Quantum Max Cut on a graph with 9 vertices and 15 edges

On 9 qubits, hᵢⱼ = (1 − SWAPᵢⱼ)/2 projects on a singlet. Bound the top eigenvalue λ of Σ hᵢⱼ over the 15 edges 1–2, 1–8, 2–3, 2–8, 2–9, 3–4, 4–5, 4–6, 4–7, 5–6, 6–7, 6–8, 6–9, 7–8, 8–9.

Bounds are rounded outwards (lower ones down, upper ones up). Percentages come from the printed bounds, and the share of λ that the matching achieves is rounded down.

Any state's score bounds λ from below. A maximum cut, {1,3,5,7,9} | {2,4,6,8}, misses 2–8, 4–6, 6–8, and scores 12/2 as a product state. Singlets on the matching 2–9, 3–4, 5–6, 7–8 leave 1/4 on the other edges, and score 4 + 11/4 = 6.75.

From above, a star of d edges has Σh ≤ (d+1)/2, so the positive parts of 2⟨h⟩ − 1 form a fractional matching. Its dual, yᵢ + yⱼ ≥ 1 with y = 1 on {2,4,6,8} (0 elsewhere), gives λ ≤ (15 + 4)/2 = 9.5.

Squares of Hermitian operators are nonnegative, and expand by h² = h and {hᵢⱼ, hᵢₖ} = (hᵢⱼ + hᵢₖ − hⱼₖ)/2. Images are under (1 5)(2 4)(6 8)(7 9).
  (10 − 4h₁₂ − 5(h₂₃ + h₂₉) − 2h₂₈)² = 100 − 40h₁₂ − 47.5(h₂₃ + h₂₉) − 22h₂₈ − 10(h₁₃ + h₁₉) − 4h₁₈ − 5(h₃₈ + h₈₉) − 12.5h₃₉, weight 7, 2 images
  (3 − 2(h₂₃ + h₃₄))² = 9 − 6(h₂₃ + h₃₄) − 2h₂₄, weight 67
  (8 − 4(h₁₈ + h₇₈) − 3(h₆₈ + h₈₉))² = 64 − 28(h₁₈ + h₇₈) − 22.5(h₆₈ + h₈₉) − 6(h₁₆ + h₁₉ + h₆₇ + h₇₉) − 8h₁₇ − 4.5h₆₉, weight 9, 2 images
  (9 − 5(h₂₉ + h₆₉ + h₈₉))² = 81 − 40(h₂₉ + h₆₉ + h₈₉) − 12.5(h₂₆ + h₂₈ + h₆₈), weight 10, 2 images
  (3 − 2(h₁₂ + h₁₈ + h₂₈))² = 9 − 6(h₁₂ + h₁₈ + h₂₈), weight 76, 2 images
  (3 − 2(h₆₇ + h₆₈ + h₇₈))² = 9 − 6(h₆₇ + h₆₈ + h₇₈), weight 7, 2 images
The weighted sum is ≥ 0, with constant 2×7×100 + 67×9 + 2×9×64 + 2×10×81 + 2×76×9 + 2×7×9 = 6269. Dropping non-edges, each coefficient of −h should reach 735:
  1–2, 4–5: 7×40 + 76×6 = 736
  1–8, 5–6: 7×4 + 9×28 + 76×6 = 736
  2–3, 3–4: 7×47.5 + 67×6 = 734.5, short by 0.5 each
  2–8, 4–6: 7×22 + 10×12.5 + 76×6 = 735
  2–9, 4–7: 7×47.5 + 10×40 = 732.5, short by 2.5 each
  6–7, 8–9: 7×5 + 9×6 + 9×22.5 + 10×40 + 7×6 = 733.5, short by 1.5 each
  6–8: 2×9×22.5 + 2×10×12.5 + 2×7×6 = 739
  6–9, 7–8: 9×4.5 + 9×28 + 10×40 + 7×6 = 734.5, short by 0.5 each
Since h ≤ 1, λ ≤ (6269 + 10)/735 < 8.5429.

Diagonalization certifies 7.91708 ≤ λ ≤ 7.91709. Measured from the lower end, the stars are 20% off and these squares 7.9%. At level k of a hierarchy, a semidefinite program finds the best sum of squares of degree-k polynomials in Paulis or swaps:
  Pauli level 1 (20 moments): λ ≤ 10.6405, 34% off
  swap level 1 (218 moments): λ ≤ 8.0393, 1.5% off
  Pauli level 2 (218 moments, 0.1 s): λ ≤ 7.9581, 0.52% off
  swap level 1 plus products of two edges (708 moments, 0.7 s): λ ≤ 7.91709, <0.001% off

Uncertified ⟨h⟩ at swap level 1 (in brackets, the top eigenstate), for one edge of each symmetry class: 0.60 (0.62) on 1–2, 0.73 (0.74) on 1–8, 0.69 (0.67) on 2–3, 0.12 (0.07) on 2–8, 0.62 (0.61) on 2–9, 0.54 (0.61) on 6–7, 0.18 (0.13) on 6–8, 0.63 (0.58) on 6–9.

Total spin 9/2 scores 0. For each lower total spin S, the top eigenvalue, and its bound from swap level 1 with ⟨hS²⟩ = S(S+1)⟨h⟩ imposed:
  S = 7/2, irrep [8,1], dimension 9 − 1 = 8: x/2 ≈ 3.261, where x⁴ − 15x³ + 76x² − 149x + 91 = 0; bound 3.263
  S = 5/2, irrep [7,2], dimension 36 − 9 = 27: 5.589; bound 5.707
  S = 3/2, irrep [6,3], dimension 84 − 36 = 48: 7.178; bound 7.351
  S = 1/2, irrep [5,4], dimension 126 − 84 = 42: 7.917; bound 8.030
Only S = 1/2 has a bound reaching λ.

By the printed squares alone, the matching achieves 6.75/8.5429 ≥ 79.0% of λ.